Binary alloy on the hcp lattice, with V₁, V₁′, V₄ and W

The infinite hcp lattice consists of the integer points (x, y, z) with x − y ≡ 0 mod 3 for even z and x − y ≡ 1 mod 3 for odd z, with metric R² = x² + xy + y² + 2z². Each site has an occupation n = 0 or 1, and H = Σ V nᵢnⱼ + Σ W nᵢnⱼnₖ, counting each pair once, with couplings labelled by symmetry class. A solute atom has n = 1, and a host atom n = 0. W acts on every image of the equilateral triangle (0,0,0), (1,1,0), (−1,2,0) (1 per site).

class | R² | example | pairs per site
1 | 3 | (0,0,0) to (1,1,0), Δz = 0 | 3
1′ | 3 | (0,0,0) to (1,0,1), Δz = ±1 | 3
4 | 9 | (0,0,0) to (2,1,1), Δz = ±1 | 6

Bound the least energy per site E₀ at each concentration θ from 0 to 1, for (V₁, V₁′, V₄, W) = (5, 2, 1, 1), (8, 5, 1, −4), (8, 8, 2, 3) and (8, 1, −1, 1).

With spatial averages θ = ⟨n⟩, P = ⟨nᵢnⱼ⟩ and T = ⟨nᵢnⱼnₖ⟩, the energy per site is E = 3V₁P₁ + 3V₁′P₁′ + 6V₄P₄ + WT. An inequality that holds in every state of a small cluster can be averaged over all the cluster's symmetry images. That makes it a linear constraint on these moments in any configuration, periodic or not. Below, a, b, c, … are the values on a cluster's sites, in order, and brackets give the classes of their pairs. Coexisting domains of two structures attain the chord between their points (θ, E). Kanamori's method proves a chord to be E₀ by writing E minus the chord as a sum of nonnegative terms.

For (5, 2, 1, 1), E = 15P₁ + 6P₁′ + 6P₄ + T. A search of periodic cells suggests these structures, with moments (θ, P₁, P₁′, P₄, T):
I: the pure host; (0, 0, 0, 0, 0); E = 0
II: solute atoms only at (0,0,0), (0,2,1), with periods (0,0,2), (2,2,0), (−2,4,0) (8-site cell, D0₁₉ order); (1/4, 0, 0, 0, 0); E = 0
III: solute atoms only where y ≡ 0 mod 3 (6-site cell, space group Cmcm); (1/3, 0, 1/9, 1/9, 0); E = 4/3
IV: solute atoms only where x + y ≡ 0 mod 2 (4-site cell, B19 order); (1/2, 1/6, 1/6, 1/6, 0); E = 9/2
V: host atoms only where x + y ≡ 0 mod 3 (6-site cell, space group Cmcm); (2/3, 1/3, 4/9, 4/9, 0); E = 31/3
VI: host atoms only at (0,0,0), (0,2,1), with periods (0,0,2), (2,2,0), (−2,4,0) (8-site cell, D0₁₉ order); (3/4, 1/2, 1/2, 1/2, 1/4); E = 55/4
VII: the pure solute; (1, 1, 1, 1, 1); E = 28

Chord I–II is exact, as E = 15P₁ + 6P₁′ + 6P₄ + T ≥ 0.
On the tetrahedron a (0,0,0), b (1,1,0), c (−1,2,0), d (0,−1,1) [ab, ac, bc in class 1; ad in 1′; bd, cd in 4], the integer N = a+b+c+d has ⟨N⟩ = 4θ and ⟨N²⟩ = 4θ + 6P₁ + 2P₁′ + 4P₄, so (N−1)(N−2) ≥ 0 gives L₁ = 1 − 4θ + 3P₁ + P₁′ + 2P₄ ≥ 0.
On the regular tetrahedron a (2,−1,0), b (0,0,0), c (1,1,0), d (1,0,1) [ab, ac, bc in 1; ad, bd, cd in 1′], N = a+b+c+d has ⟨N⟩ = 4θ and ⟨N²⟩ = 4θ + 6P₁ + 6P₁′, so (N−1)(N−2) ≥ 0 gives L₂ = 1 − 4θ + 3P₁ + 3P₁′ ≥ 0.
Chord II–III is exact, as E − (16θ − 4) = 3L₁ + L₂ + 3P₁ + T ≥ 0.
On (0,0,0), (1,1,0), (−1,2,0) [all pairs in class 1], (a+b+c−1)(a+b+c−2) ≥ 0 gives L₃ = 1 − 3θ + 3P₁ ≥ 0.
Chord III–IV is exact, as E − (19θ − 5) = 3L₁ + L₂ + L₃ + T ≥ 0.
On the sites of L₁, N = a+b+c+d has ⟨N⟩ = 4θ and ⟨N²⟩ = 4θ + 6P₁ + 2P₁′ + 4P₄, so (N−2)(N−3) ≥ 0 gives L₄ = 3 − 8θ + 3P₁ + P₁′ + 2P₄ ≥ 0.
On the sites of L₂, N = a+b+c+d has ⟨N⟩ = 4θ and ⟨N²⟩ = 4θ + 6P₁ + 6P₁′, so (N−2)(N−3) ≥ 0 gives L₅ = 3 − 8θ + 3P₁ + 3P₁′ ≥ 0.
Chord IV–V is exact, as E − (35θ − 13) = L₃ + 3L₄ + L₅ + T ≥ 0.
On (0,0,0), (1,1,0) [in class 1], L₆ = ⟨(1−a)(1−b)⟩ = 1 − 2θ + P₁ ≥ 0.
On (0,0,0), (1,1,0), (−1,2,0) [all pairs in class 1; abc in T], ⟨a(1−b)(1−c) + b(1−a)(1−c) + c(1−a)(1−b)⟩ = 3θ − 6P₁ + 3T, so L₇ = θ − 2P₁ + T ≥ 0.
Chord V–VI is exact, as E − (41θ − 17) = 3L₄ + L₅ + 5L₆ + L₇ ≥ 0.
On (0,0,0), (2,1,1) [in class 4], L₈ = ⟨(1−a)(1−b)⟩ = 1 − 2θ + P₄ ≥ 0.
On (0,0,0), (1,0,1) [in class 1′], L₉ = ⟨(1−a)(1−b)⟩ = 1 − 2θ + P₁′ ≥ 0.
Chord VI–VII is exact, as E − (57θ − 29) = 17L₆ + L₇ + 6L₈ + 6L₉ ≥ 0.

The formation energies E − 28θ are −7 (II), −8 (III), −19/2 (IV), −25/3 (V) and −29/4 (VI). A linear program at fixed θ also bounds E₀, starting from the range that the one-site moment leaves each term alone (Fréchet's inequalities). The table gives its bound at the θ of II, III, IV, V and VI as larger clusters are admitted, and the worst gap there, relative to the 19/8 by which IV beats a random arrangement with the same θ, which has E = 55/8.

θ | 1/4 | 1/3 | 1/2 | 2/3 | 3/4 | gap
each term alone (Fréchet) | 0 | 0 | 0 | 9 | 55/4 | 189%
plus L on ≤ 3 sites | 0 | 0 | 5/2 | 9 | 55/4 | 84%
plus L on ≤ 4 sites | 0 | 4/3 | 9/2 | 31/3 | 55/4 | 0

For (8, 5, 1, −4), E = 24P₁ + 15P₁′ + 6P₄ − 4T. The candidates are:
I: θ = 0, E = 0
II: θ = 1/4, E = 0
III: θ = 1/3, E = 7/3
IV: θ = 1/2, E = 15/2
VI: θ = 3/4, E = 43/2
VII: θ = 1, E = 41

On the sites of L₇, ⟨ab(1−c) + ac(1−b) + bc(1−a)⟩ = 3P₁ − 3T, so L₁₀ = P₁ − T ≥ 0.
Chord I–II is exact, as E = 4L₁₀ + 20P₁ + 15P₁′ + 6P₄ ≥ 0.
On the tetrahedron a (0,0,0), b (1,1,0), c (−1,2,0), d (0,−1,1) [ab, ac, bc in 1; ad in 1′; bd, cd in 4; abc in T], L₁₁ = ⟨acd + abd + bcd(1−a) + (1−a)(1−b)(1−c)(1−d)⟩ = 1 − 4θ + 3P₁ + P₁′ + 2P₄ − T ≥ 0.
Chord II–III is exact, as E − (28θ − 7) = 2L₁ + 4L₂ + 3L₁₀ + L₁₁ ≥ 0.
On the sites of L₇, L₁₂ = ⟨(1−a)(1−b)(1−c)⟩ = 1 − 3θ + 3P₁ − T ≥ 0.
Chord III–IV is exact, as E − (31θ − 8) = 4L₂ + 3L₁₁ + L₁₂ ≥ 0.
On the rhombus a (0,0,0), b (1,1,0), c (0,−1,1), d (1,0,1) [ab, cd in 1; ac, ad, bd in 1′; bc in 4], N = a+b+c+d has ⟨N⟩ = 4θ and ⟨N²⟩ = 4θ + 4P₁ + 6P₁′ + 2P₄, so (N−2)(N−3) ≥ 0 gives L₁₃ = 3 − 8θ + 2P₁ + 3P₁′ + P₄ ≥ 0.
Chord IV–VI is exact, as E − (56θ − 41/2) = (3/4)L₄ + (1/4)L₅ + 4L₁₂ + (9/2)L₁₃ ≥ 0.
Chord VI–VII is exact, as E − (78θ − 37) = 12L₆ + 6L₈ + 15L₉ + 4L₁₂ ≥ 0.
The formation energies E − 41θ are −41/4 (II), −34/3 (III), −13 (IV) and −37/4 (VI). At θ = 1/2 the linear program's bound, with Fréchet's inequalities always kept, drops from 15/2 to 22/3 without L₁₂. No other single L matters there.

For (8, 8, 2, 3), E = 24P₁ + 24P₁′ + 12P₄ + 3T. The candidates are:
I: θ = 0, E = 0
II: θ = 1/4, E = 0
IV: θ = 1/2, E = 10
VI: θ = 3/4, E = 123/4
VII: θ = 1, E = 63

Chord I–II is exact, as E = 24P₁ + 24P₁′ + 12P₄ + 3T ≥ 0.
On the sites of L₁₃, N = a+b+c+d has ⟨N⟩ = 4θ and ⟨N²⟩ = 4θ + 4P₁ + 6P₁′ + 2P₄, so (N−1)(N−2) ≥ 0 gives L₁₄ = 1 − 4θ + 2P₁ + 3P₁′ + P₄ ≥ 0.
Chord II–IV is exact, as E − (40θ − 10) = 3L₁ + L₂ + 6L₁₄ + 3T ≥ 0.
On the tetrahedron a (0,0,0), b (1,1,0), c (−1,2,0), d (0,−1,1) [ad in 1′; bd, cd in 4; abc in T], L₁₅ = ⟨abcd + a(1−b)(1−c)(1−d) + (1−a)(1−c)(1−d) + (1−a)(1−b)(1−d)⟩ = 2 − 5θ + P₁′ + 2P₄ + T ≥ 0.
Chord IV–VI is exact, as E − (83θ − 63/2) = (9/4)L₄ + (19/4)L₅ + (3/2)L₁₃ + 3L₁₅ ≥ 0.
Chord VI–VII is exact, as E − (129θ − 66) = 30L₆ + 3L₇ + 12L₈ + 24L₉ ≥ 0.
The formation energies E − 63θ are −63/4 (II), −43/2 (IV) and −33/2 (VI).

For (8, 1, −1, 1), E = 24P₁ + 3P₁′ − 6P₄ + T. The candidates are:
I: θ = 0, E = 0
VIII: solute atoms only where 4x − y ≡ 0, 7 mod 18 (12-site cell, space group P2₁/m); (1/6, 0, 0, 1/12, 0); E = −1/2
IX: solute atoms only where y + 2z ≡ 0 mod 4 (8-site cell, space group Pmmn); (1/4, 0, 0, 1/12, 0); E = −1/2
III: θ = 1/3, E = −1/3
X: solute atoms only where y + 2z ≡ 0, 1 mod 4 (8-site cell, space group Pnma); (1/2, 1/6, 1/6, 1/3, 0); E = 5/2
V: θ = 2/3, E = 20/3
XI: host atoms only where y + 2z ≡ 0 mod 4 (8-site cell, space group Pmmn); (3/4, 1/2, 1/2, 7/12, 1/4); E = 41/4
XII: host atoms only where 4x − y ≡ 0, 7 mod 18 (12-site cell, space group P2₁/m); (5/6, 2/3, 2/3, 3/4, 1/2); E = 14
VII: θ = 1, E = 22

On (0,0,0), (−1,2,0), (2,1,1) [ab in 1; ac, bc in 4], (a+b−c)(a+b−c−1) ≥ 0 gives L₁₆ = θ + P₁ − 2P₄ ≥ 0.
Chord I–VIII is exact, as E + 3θ = 3L₁₆ + 21P₁ + 3P₁′ + T ≥ 0.
On a (0,0,0), b (1,1,0), c (−1,2,0), d (2,2,0), e (0,3,0), f (1,0,1), g (−1,1,1), k (2,1,1), l (0,2,1), m (1,3,1), add these lines, whose means follow the arrows:
  2(c + e + f + k) − (a + d + g + m) − 2(b + l) → 0
  4(ab + ac + bc + bd + be + de + fg + fl + gl + kl + km + lm) + 3(ce + fk) → 54P₁
  4(ag + dm) + 2bl + af + cg + dk + em − 2(bf + bk + cl + el) → 6P₁′
  −3(ak + cm + df + eg) − 6(ck + ef) → −24P₄
  al + bg + bm + dl − 2(cf + ek) → 0, in a further class 2, with R² = 6
  −4(abc + bde + fgl + klm) → −16T
Over 2¹⁰ states the least sum is −2, so L₁₇ = 1 + 27P₁ + 3P₁′ − 12P₄ − 8T ≥ 0.
Chord VIII–IX is exact, as E + 1/2 = (1/2)L₁₇ + (21/2)P₁ + (3/2)P₁′ + 5T ≥ 0.
Chord IX–III is exact, as E − (2θ − 1) = (1/2)L₂ + (1/2)L₁₇ + 9P₁ + 5T ≥ 0.
On a (0,0,0), b (3,0,0), c (1,1,0), d (−1,2,0), e (2,2,0), f (0,3,0), g (1,0,1), k (2,1,1), l (0,2,1), m (1,3,1), add:
  3b + 2d + a − 3e − 4(c + f + k + l + m) → −17θ
  6kl + 5(km + lm) + 3(ce + cf + ef) + 2(be + gk + gl) + ad + bc + cd + df → 35P₁
  2fm + ck + cl + ek + em + fl − cg − 2(bk + dl) → 2P₁′
  −(ak + eg + fg) − 2dm − 3(bl + bm + dk) → −14P₄
  cm + fk − (bg + dg) → 0, in class 2
  gm − ab → 0, in a further class 4′, with R² = 9
  bd − ae → 0, in a further class 6, with R² = 12
  −2(cef + klm) → −4T
Over 2¹⁰ states the least sum is −7, so L₁₈ = 7 − 17θ + 35P₁ + 2P₁′ − 14P₄ − 4T ≥ 0.
Chord III–X is exact, as E − (17θ − 6) = (5/7)L₂ + (16/7)L₃ + (3/7)L₁₈ + (19/7)T ≥ 0.
On the sites of L₁₈, add:
  3b + 2d + a − 3e − 4(c + f + k + l + m) → −17θ
  4kl + 3(km + lm) + 2(be + gk + gl) + ad + bc + cd + ce + cf + df + ef → 23P₁
  2fm + ck + cl + ek + em + fl − cg − 2(bk + dl) → 2P₁′
  −(ak + eg + fg) − 2dm − 3(bl + bm + dk) → −14P₄
  cm + fk − (bg + dg) → 0, in class 2
  gm − ab → 0, in class 4′
  bd − ae → 0, in class 6
  2(cef + klm) → 4T
Over 2¹⁰ states the least sum is −9, so L₁₉ = 9 − 17θ + 23P₁ + 2P₁′ − 14P₄ + 4T ≥ 0.
Chord X–V is exact, as E − (25θ − 10) = (5/7)L₅ + 4L₁₂ + (3/7)L₁₉ + (23/7)T ≥ 0.
On a (0,0,0), b (1,1,0), c (−1,2,0), d (0,3,0), e (1,0,1), f (−1,1,1), g (2,1,1), k (0,2,1), add:
  3(d + g) − 6(a + b + c + e + f + k) → −30θ
  3(bd + cd + eg + gk) → 12P₁
  4af + ae + be + bk + cf + ck − 3(bg + dk) → 3P₁′
  −3(ag + cg + de + df) → −12P₄
  ak + bf + ce − 3dg → 0, in class 2
  4(abc + efk) → 8T
Over 2⁸ states the least sum is −20, so L₂₀ = 20 − 30θ + 12P₁ + 3P₁′ − 12P₄ + 8T ≥ 0.
Chord V–XI is exact, as E − (43θ − 22) = (1/2)L₅ + (15/2)L₆ + 3L₁₂ + (1/2)L₂₀ ≥ 0.
Chord XI–XII is exact, as E − (45θ − 47/2) = 9L₆ + (3/2)L₉ + 3L₁₂ + (1/2)L₂₀ ≥ 0.
Chord XII–VII is exact, as E − (48θ − 26) = 23L₆ + L₇ + 3L₉ + 3L₁₆ ≥ 0.
The formation energies E − 22θ are −25/6 (VIII), −6 (IX), −23/3 (III), −17/2 (X), −8 (V), −25/4 (XI) and −13/3 (XII). At θ = 2/3 the linear program's bound drops from 20/3 to 235/36 without L₁₂. No other single L matters there.

The searches whose results were kept took 2 s.